Stacking of close-packed layers, with J₁, J₂, J₃ and K

An infinite stack of close-packed layers has each layer in position A, B or C, unlike the one below. Let σᵢ = +1 if the step to layer i is A→B, B→C or C→A, and −1 otherwise. The energy is the sum over i of w = −J₁σᵢ₋₁σᵢ − J₂σᵢ₋₂σᵢ − J₃σᵢ₋₃σᵢ − Kσᵢ₋₃σᵢ₋₂σᵢ₋₁σᵢ. Bound the least energy per layer, E₀, over all sequences, for (J₁, J₂, J₃, K) = (1, −2, 1, −2), (−2, −2, 2, 1) and (−3, −2, −1, −1).

Call a layer h if its two neighbours have the same position, and c otherwise. Then σ changes sign exactly at the h layers, so the letters fix every term. A sequence is a walk v → v′ on 4 states, the last two symbols, and w(x) is the cost of appending x. For any function u, u(v′) − u(v) telescopes, so E₀ ≥ min [w + u(v′) − u(v)] over all steps. Any cycle's mean cost is an upper bound, and the best u reaches the minimum mean cycle.

For (1, −2, 1, −2), no step is cheaper than appending c to hh, so E₀ ≥ −1 − 2 − 1 − 2 = −6.

v | w(c) | w(h)
cc | 2 | −2
ch | 0 | 0
hc | 0 | 0
hh | −6 | 6

Write the state as ab, with c = +1 and h = −1. A linear program finds the best polynomial u of each degree.
Karp's algorithm finds the cycle (chh) = 9R, which gives E₀ ≤ −2. Gaps are relative to the full range of the energy per layer, from the minimum to the maximum mean cycle, 8.
Degree 1, 2 coefficients: u = b gives E₀ ≥ −4, a gap of 25%.
Degree 2, 3 coefficients: u = b − ab gives E₀ ≥ −2. Then no excess Δ = w + u(v′) − u(v) + 2 is negative:

v | u | Δ(c) | Δ(h)
cc | 0 | 4 | 0
ch | 0 | 4 | 0
hc | 2 | 0 | 0
hh | −2 | 0 | 8

Δ vanishes along hh → hc → ch → hh, which repeats (chh), the polytype 9R with layers ABCBCACAB, so E₀ = (J₁ + J₂ − 3J₃ + K)/3 = −2. Other cycles, such as (cchh) = 12R, have no excess either. In all, 5 steps on 4 states lie on such cycles. The largest eigenvalue of their adjacency matrix is the root 1.2207 of x⁴ − x − 1, whose logarithm, 0.199, is the residual entropy per layer. Now vary J₂ alone. As E₀ is concave, certificates at the crossings and limits (not shown) prove the whole table.

a ground state | E₀ | range
(ch) = 4H | 2 + J₂ | J₂ ≤ −5
(chh) = 9R | (J₂ − 4)/3 | −5 ≤ J₂ ≤ −2
(cchh) = 12R | −2 | −2 ≤ J₂ ≤ 2
(c) = 3C | −J₂ | J₂ ≥ 2

For (−2, −2, 2, 1), no step is cheaper than appending h to hc, so E₀ ≥ −2 − 2 − 2 − 1 = −7.

v | w(c) | w(h)
cc | 1 | −1
ch | 1 | −1
hc | 7 | −7
hh | −1 | 1

Degree 1, 2 coefficients: u = a − b gives E₀ ≥ −3. Then no excess Δ = w + u(v′) − u(v) + 3 is negative:

v | u | Δ(c) | Δ(h)
cc | 0 | 4 | 4
ch | 2 | 0 | 0
hc | −2 | 12 | 0
hh | 0 | 0 | 4

Δ vanishes along ch → hc → ch, which repeats (ch), the polytype 4H with layers ABCB, so E₀ = J₂ − K = −3. Other cycles, such as (chh) = 9R, have no excess either. In all, 4 steps on 3 states lie on such cycles. The largest eigenvalue of their adjacency matrix is the root 1.3247 of x³ − x − 1, whose logarithm, 0.281, is the residual entropy per layer. Now vary J₂ alone.

a ground state | E₀ | range
(ch) = 4H | J₂ − 1 | J₂ ≤ −2
(chh) = 9R | (J₂ − 7)/3 | −2 ≤ J₂ ≤ 1
(c) = 3C | −1 − J₂ | J₂ ≥ 1

For (−3, −2, −1, −1), no step is cheaper than appending h to cc, so E₀ ≥ −3 − 2 − 1 − 1 = −7.

v | w(c) | w(h)
cc | 7 | −7
ch | 1 | −1
hc | 3 | −3
hh | 1 | −1

Karp's algorithm finds the cycle (h) = 2H, which gives E₀ ≤ −1. Gaps are relative to the full range, 8.
Degree 1, 2 coefficients: u = −2b gives E₀ ≥ −3, a gap of 25%.
Degree 2, 3 coefficients: u = −a − 2b − ab gives E₀ ≥ −1. Then no excess Δ = w + u(v′) − u(v) + 1 is negative:

v | u | Δ(c) | Δ(h)
cc | −4 | 8 | 0
ch | 2 | 0 | 0
hc | 0 | 0 | 0
hh | 2 | 0 | 0

Δ vanishes along hh → hh, which repeats (h), the polytype 2H with layers AB, so E₀ = J₁ − J₂ + J₃ − K = −1. Other cycles, such as (ch) = 4H, (cch) = 6H and (chh) = 9R, have no excess either. In all, 7 steps on 4 states lie on such cycles. The largest eigenvalue of their adjacency matrix is the root 1.8393 of x³ − x² − x − 1, whose logarithm, 0.609, is the residual entropy per layer. Now vary K alone.

a ground state | E₀ | range
(cchh) = 12R | K | K ≤ −1
(h) = 2H | −2 − K | K ≥ −1